Two atoms in a one-dimensional trap with a point barrier

Atoms A and B of masses 3 and 1 move on a continuous line, each in a harmonic trap with ħ = ω = 1, at whose centre sits a fixed point barrier C. Pairs repel by gδ(x − x′), with g(AB) = 0.5, g(AC) = 3 and g(BC) = 1. E is the lowest level of odd parity.

Bounds are rounded outwards (lower ones down, upper ones up). Gaps come from the printed numbers.

In mass-scaled coordinates this is a plane oscillator, where a pair of reduced mass μ makes a δ line of strength γ = g√μ: 0.5√(3/4) = 0.43301 for AB, 3√3 = 5.1962 for AC and 1√1 = 1.0000 for BC. Each ordering fills a wedge of angle φ, with cos²φ = (3/4) × 3/3² = 1/4 (60.00°) for BAC, cos²φ = (3/4) × 1/1² = 3/4 (30.00°) for ABC and φ = 90° for ACB. Free levels are 2, 2, 4, 4, 4, 4, 6, 6, …, and hard cores on all three pairs give 1 + 180°/90.00° in ACB, so 2 ≤ E ≤ 3.

In the free states with (1, 0) and (0, 1) quanta along and across AB, √π V = 0.43301 × [[1, 0], [0, 0]] + 5.1962 × [[1/4, 0.4330], [0.4330, 3/4]] + 1.0000 × [[3/4, −0.4330], [−0.4330, 1/4]] ≈ [[2.482, 1.817], [1.817, 4.147]], with eigenvalues 1.316 and 5.313, so first order estimates 2 + 1.316/√π = 2.742.

Weinstein weakens each line by letting it act on only n Hermite modes. With G their free resolvent, each negative eigenvalue of 1/γ + G(ε) is a level lifted above ε. Take ε = 2.51 and the mode x exp(−x²/2), which leaves 1.01 for the motion across. On one line G = Γ(−0.255)/2Γ(0.245) = −0.6523. Between lines whose directions differ by θ, √π G = Σⱼ C(2j, j) 4⁻ʲ cos²ʲ⁻¹θ (cos²θ − 2j sin²θ)/(2j + 2 − ε):
AB and AC, θ = 60.00°: √(1/4) × [−1/0.51 − (5/8)/1.49 − (33/128)/3.49 − (85/1024)/5.49 − 0.0246/7.49 + …], so the whole series gives G = −0.6978
AB and BC, θ = 30.00°: √(3/4) × [−1/0.51 + (1/8)/1.49 − (9/128)/3.49 − (135/1024)/5.49 − 0.144/7.49 + …], so G = −0.9737
AC and BC, θ = 180° − 90.00°: G = 0 at a right angle.
On AB, AC and BC, 1/γ + G = [[2.3094 − 0.6523, −0.6978, −0.9737], [−0.6978, 0.1925 − 0.6523, 0], [−0.9737, 0, 1.0000 − 0.6523]], with eigenvalues −0.769, −0.00096 and 2.31. Of two free levels under 2.51, none can stay, so E ≥ 2.51. At 2.56, [[1.764, −0.653, −0.887], [−0.653, −0.353, 0], [−0.887, 0, 0.455]] lifts one of two, too few.

Rayleigh–Ritz with polynomials in each wedge's polar coordinates gives upper bounds. Gaps are relative to the shift from 2, about 0.512.
n | trial functions | lower | upper | gap | time
1 | 6 | 2.510 | 2.583 | 14% | 0.13 s
2 | 18 | 2.5115 | 2.5139 | 0.47% | 0.15 s
4 | 60 | 2.511682 | 2.511711 | 0.0057% | 0.19 s
8 | 126 | 2.5117021 | 2.5117064 | 0.00084% | 0.35 s
16 | 270 | 2.51170550 | 2.51170624 | 0.00014% | 0.73 s
So 2.51170550 ≤ E ≤ 2.51170624. Eight modes give 2.392 without AB (whose trial ⟨V⟩ is 0.070), 2.036 without AC (whose trial ⟨V⟩ is 0.014) and 2.140 without BC (whose trial ⟨V⟩ is 0.234).

The same methods enclose the other low levels of this symmetry.
level | free | bounds (lower at n = 8) | all cores hard
second | 2 | [2.944560, 2.944582] | 1 + 180°/60.00° ≈ 4.000 in BAC
third | 4 | [4.282588, 4.282592] | 3 + 180°/90.00° ≈ 5.000 in ACB
fourth | 4 | [4.481681, 4.481691] | 1 + 360°/90.00° ≈ 5.000 in ACB
fifth | 4 | [4.863527, 4.863547] | 3 + 180°/60.00° ≈ 6.000 in BAC
sixth | 4 | [4.891503, 4.891559] | 1 + 360°/60.00° ≈ 7.000 in BAC

Scaling all couplings:
g(AB), g(AC), g(BC) | lower at n = 16 | upper
0.05, 0.3, 0.1 | 2.0716316 | 2.0716317
0.25, 1.5, 0.5 | 2.3091768 | 2.3091771
1, 6, 2 | 2.7162119 | 2.7162133
5, 30, 10 | 2.9365255 | 2.9365275